Masses 1, 2 and 10 with charges 3, 1 and 1 in a 2D trap, at coupling 0.2

In the 2D continuum (ħ = 1), with no exchange symmetry imposed,
H = p₁²/2 + p₂²/4 + p₃²/20 + 3r₁²/2 + r₂²/2 + r₃²/2 + 0.6/r₁₂ + 0.6/r₁₃ + 0.2/r₂₃.
Bound the lowest energy E.

Final and intermediate bounds are rounded outwards (lower ones down, upper ones up), with their coefficients rounded in the safe direction. Gaps come from the printed bounds.

1. No repulsion. Dropping the positive repulsion leaves independent oscillators, so E ≥ (√3 + √2/2 + √10/10) ≥ 2.755.

2. Tangents. By convexity in r², g/r ≥ 3g/(2d) − gr²/(2d³):
d = 1.3: 0.6/r₁₂ ≥ 0.6923 − 0.274r₁₂²/2
d = 1.1: 0.6/r₁₃ ≥ 0.8181 − 0.451r₁₃²/2
d = 1.2: 0.2/r₂₃ ≥ 0.25 − 0.116r₂₃²/2
The potential is then at least 1.7604 + Σ Kᵢⱼrᵢ·rⱼ/2, with K = [2.275, 0.274, 0.451; 0.274, 0.61, 0.116; 0.451, 0.116, 0.433].

3. A sum of squares. For symmetric B and the mass matrix M, Σ ‖(∇ⱼ + (Br)ⱼ)ψ‖²/(2mⱼ) ≥ 0 says that the kinetic energy plus r·BM⁻¹Br/2 is at least Σ Bᵢᵢ/mᵢ. B = [1.49, 0.13, 0.26; 0.13, 1.06, 0.11; 0.26, 0.11, 1.82] leaves
K − BM⁻¹B = [0.03969, 0.00854, 0.00913; 0.00854, 0.03009, 0.00388; 0.00913, 0.00388, 0.02811],
which is diagonally dominant, hence nonnegative. Dropping it, E ≥ 1.7604 + (1.49 + 1.06/2 + 1.82/10) ≥ 3.962.

4. A Gaussian trial state. In exp(−r·Cr/20), ⟨pᵢ²⟩ = Cᵢᵢ/10, and each Cartesian component has the covariance 5C⁻¹. A component of rᵢⱼ has the variance σ² = 5(C⁻¹ᵢᵢ + C⁻¹ⱼⱼ − 2C⁻¹ᵢⱼ), and ⟨1/rᵢⱼ⟩ = √(π/2)/σ. Take C = [15, 2, 3; 2, 10, 1; 3, 1, 16], whose leading minors are 15, 146, 2243, with C⁻¹ = [159, −29, −28; −29, 231, −9; −28, −9, 146]/2243.
Kinetic energy: 0.05(15 + 10/2 + 16/10) = 1.08
Trap: 5(3·159 + 231 + 146)/2243 ≤ 1.9038
Repulsion: √(224.3π)·(0.6/√448 + 0.6/√361 + 0.2/√395) ≤ 1.8579
So E ≤ 1.08 + 1.9038 + 1.8579 ≤ 4.842.

Result: 3.962 ≤ E ≤ 4.842. The gap is 42.2% of the trial energy's rise above step 1, 2.087.

Second case. With no exchange symmetry imposed,
H = p₁²/2 + p₂²/4 + p₃²/20 + 3r₁²/2 + r₂²/2 + r₃²/2 + 1.5/r₁₂ + 1.5/r₁₃ + 0.5/r₂₃.

1. No repulsion. As in the last case.

2. Tangents. By convexity in r², g/r ≥ 3g/(2d) − gr²/(2d³):
d = 1.5: 1.5/r₁₂ ≥ 1.5 − 0.445r₁₂²/2
d = 1.4: 1.5/r₁₃ ≥ 1.6071 − 0.547r₁₃²/2
d = 1.5: 0.5/r₂₃ ≥ 0.5 − 0.149r₂₃²/2
The potential is then at least 3.6071 + Σ Kᵢⱼrᵢ·rⱼ/2, with K = [2.008, 0.445, 0.547; 0.445, 0.406, 0.149; 0.547, 0.149, 0.304].

3. A sum of squares. B = [1.39, 0.25, 0.35; 0.25, 0.8, 0.12; 0.35, 0.12, 1.24] leaves
K − BM⁻¹B = [0.0324, −0.0067, 0.0021; −0.0067, 0.02206, −0.00138; 0.0021, −0.00138, 0.02054],
which is diagonally dominant, hence nonnegative. Dropping it, E ≥ 3.6071 + (1.39 + 0.8/2 + 1.24/10) ≥ 5.521.

4. A Gaussian trial state. Take C = [14, 3, 4; 3, 7, 1; 4, 1, 11], whose leading minors are 14, 89, 877, with C⁻¹ = [76, −29, −25; −29, 138, −2; −25, −2, 89]/877.
Kinetic energy: 0.05(14 + 7/2 + 11/10) = 0.93
Trap: 5(3·76 + 138 + 89)/877 ≤ 2.5941
Repulsion: √(87.7π)·(1.5/√272 + 1.5/√215 + 0.5/√231) ≤ 3.7538
So E ≤ 0.93 + 2.5941 + 3.7538 ≤ 7.278.

Result: 5.521 ≤ E ≤ 7.278. The gap is 38.8% of the trial energy's rise above step 1, 4.523.

Third case. With no exchange symmetry imposed,
H = p₁²/2 + p₂²/4 + p₃²/20 + 3r₁²/2 + r₂²/2 + r₃²/2 + 3/r₁₂ + 3/r₁₃ + 1/r₂₃.

1. No repulsion. As in the last case.

2. Tangents. By convexity in r², g/r ≥ 3g/(2d) − gr²/(2d³):
d = 1.8: 3/r₁₂ ≥ 2.5 − 0.515r₁₂²/2
d = 1.73: 3/r₁₃ ≥ 2.6011 − 0.580r₁₃²/2
d = 2: 1/r₂₃ ≥ 0.75 − 0.125r₂₃²/2
The potential is then at least 5.8511 + Σ Kᵢⱼrᵢ·rⱼ/2, with K = [1.905, 0.515, 0.58; 0.515, 0.36, 0.125; 0.58, 0.125, 0.295].

3. A sum of squares. B = [1.35, 0.3, 0.39; 0.3, 0.72, 0.02; 0.39, 0.02, 1.15] leaves
K − BM⁻¹B = [0.02229, 0.00122, 0.00565; 0.00122, 0.01076, −0.0015; 0.00565, −0.0015, 0.01045],
which is diagonally dominant, hence nonnegative. Dropping it, E ≥ 5.8511 + (1.35 + 0.72/2 + 1.15/10) ≥ 7.676.

4. A Gaussian trial state. Take C = [13, 4, 4; 4, 6, −1; 4, −1, 13], whose leading minors are 13, 62, 665, with C⁻¹ = [77, −56, −28; −56, 153, 29; −28, 29, 62]/665.
Kinetic energy: 0.05(13 + 6/2 + 13/10) = 0.865
Trap: 5(3·77 + 153 + 62)/665 ≤ 3.3534
Repulsion: √(66.5π)·(3/√342 + 3/√195 + 1/√157) ≤ 6.6035
So E ≤ 0.865 + 3.3534 + 6.6035 ≤ 10.822.

Result: 7.676 ≤ E ≤ 10.822. The gap is 39.0% of the trial energy's rise above step 1, 8.067.